Bound states of a network with three attractive vertices and four leads

The wires are AB, AD, BC, CE, CJ, DF, EH, FG, FI, GJ of length 1. Half-infinite leads start at B, E (two of them) and I. A continuous ψ has the energy ∫ψ′² + Σαψ(vertex)², with α = −1 at D, H and J; α = 0 at B, C and E; α = 2 at A, F, G and I. Count the levels λ = −κ² below the continuum, and bound them.

Bounds on λ and κ are rounded outwards (lower ones down, upper ones up), and for the supersolution κ coth κℓ is rounded down and κ/sinh κℓ up. Percentages and factors come from the printed bounds, and are rounded up.

For given vertex values, named after the vertices, the least energy is approached with ψ linear on the wires and nearly constant on the leads:

4A² + 2B² + 3C² + D² + 2E² + 5F² + 4G² + 3I² + J² − 2AB − 2AD − 2BC − 2CE − 2CJ − 2DF − 2EH − 2FG − 2FI − 2GJ
= 3(I − F/3)² + 4(A − B/4 − D/4)² + (7/4)(B − 4C/7 − D/7)² + (5/7)(D − C/5 − 7F/5)² + 2(E − C/2 − H/2)² − (1/2)(H + C)² + (12/5)(C − F/12 − 5J/12)² + (13/4)(F − 4G/13 − J/39)² + (48/13)(G − 5J/18)² + (8/27)J².

With one negative square, there is exactly one negative level.

Cutting every wire at its midpoint lowers all levels, and forcing ψ = 0 at a vertex's neighbours raises the lowest. Either way, each attractive vertex is left at the centre of a star, whose κ solves one equation.

vertex | cut star | pinned star
D, J | κ[2 tanh(κ/2)] = 1, κ ≤ 1.044 | unbound: Σ1/ℓ = 2 ≥ 1
H | κ[tanh(κ/2)] = 1, κ ≤ 1.544 | unbound: Σ1/ℓ = 1 ≥ 1

So λ₁ ≥ −2.39. No pinned star binds, though the network does.

For given vertex values, the least energy plus κ²∫ψ² is a quadratic form. Its matrix Q has the diagonal α + κ×(leads) + Σκ coth κℓ and the off-diagonals −κ/sinh κℓ. At κ = 0.83, (κ coth κℓ, κ/sinh κℓ) is (1.219, 0.894) for ℓ = 1. Rounded down and applied to (1, 2, 5, 2, 12, 1, 2, 50, 1, 5), Q gives

A: 4.438×1 − 0.894×(2 + 2) = 0.862
B: 3.268×2 − 0.894×(1 + 5) = 1.172
C: 3.657×5 − 0.894×(2 + 12 + 5) = 1.299
D: 1.438×2 − 0.894×(1 + 1) = 1.088
E: 4.098×12 − 0.894×(5 + 50) = 0.006
F: 5.657×1 − 0.894×(2 + 2 + 1) = 1.187
G: 4.438×2 − 0.894×(1 + 5) = 3.512
H: 0.219×50 − 0.894×12 = 0.222
I: 4.049×1 − 0.894×1 = 3.155
J: 1.438×5 − 0.894×(5 + 2) = 0.932

Such a positive vector with no negative row (a supersolution) makes Q positive semidefinite, so λ₁ ≥ −0.6889. In general Q has one negative pivot for each level below −κ². Take the pivots from A to J.

At κ = 0.818 they are 4.43, 3.06, 3.38, 1.23, 3.83, 4.99, 4.27, 0.0035, 3.86, 0.099, and at 0.817 the negative one is J's −0.16, so −0.6692 ≤ λ₁ ≤ −0.6674.

Against that upper bound, κ² of the deepest cut star overstates the binding energy by at most a factor of 3.6, and the supersolution, with κ set just above the numerical ground state's, overstates it by at most 3.3%.

With R the inverse of the zero-energy form's matrix, changing one α by −1/Rᵥᵥ makes that form singular, and a level passes through zero.

vertex | α | Rᵥᵥ | the count becomes
A | 2 | 17/32 | 2 for α < 2/17 ≈ 0.118
B | 0 | 33/32 | 2 for α < −32/33 ≈ −0.970
C | 0 | 33/32 | 2 for α < −32/33 ≈ −0.970
D | −1 | 73/32 | 2 for α < −105/73 ≈ −1.44
E | 0 | 0 | 1 for every α
F | 2 | 3/8 | 2 for α < −2/3
G | 2 | 17/32 | 2 for α < 2/17 ≈ 0.118
H | −1 | −31/32 | 0 for α ≥ 1/31 ≈ 0.0323
I | 2 | 3/8 | 2 for α < −2/3
J | −1 | 27/8 | 2 for α < −35/27 ≈ −1.30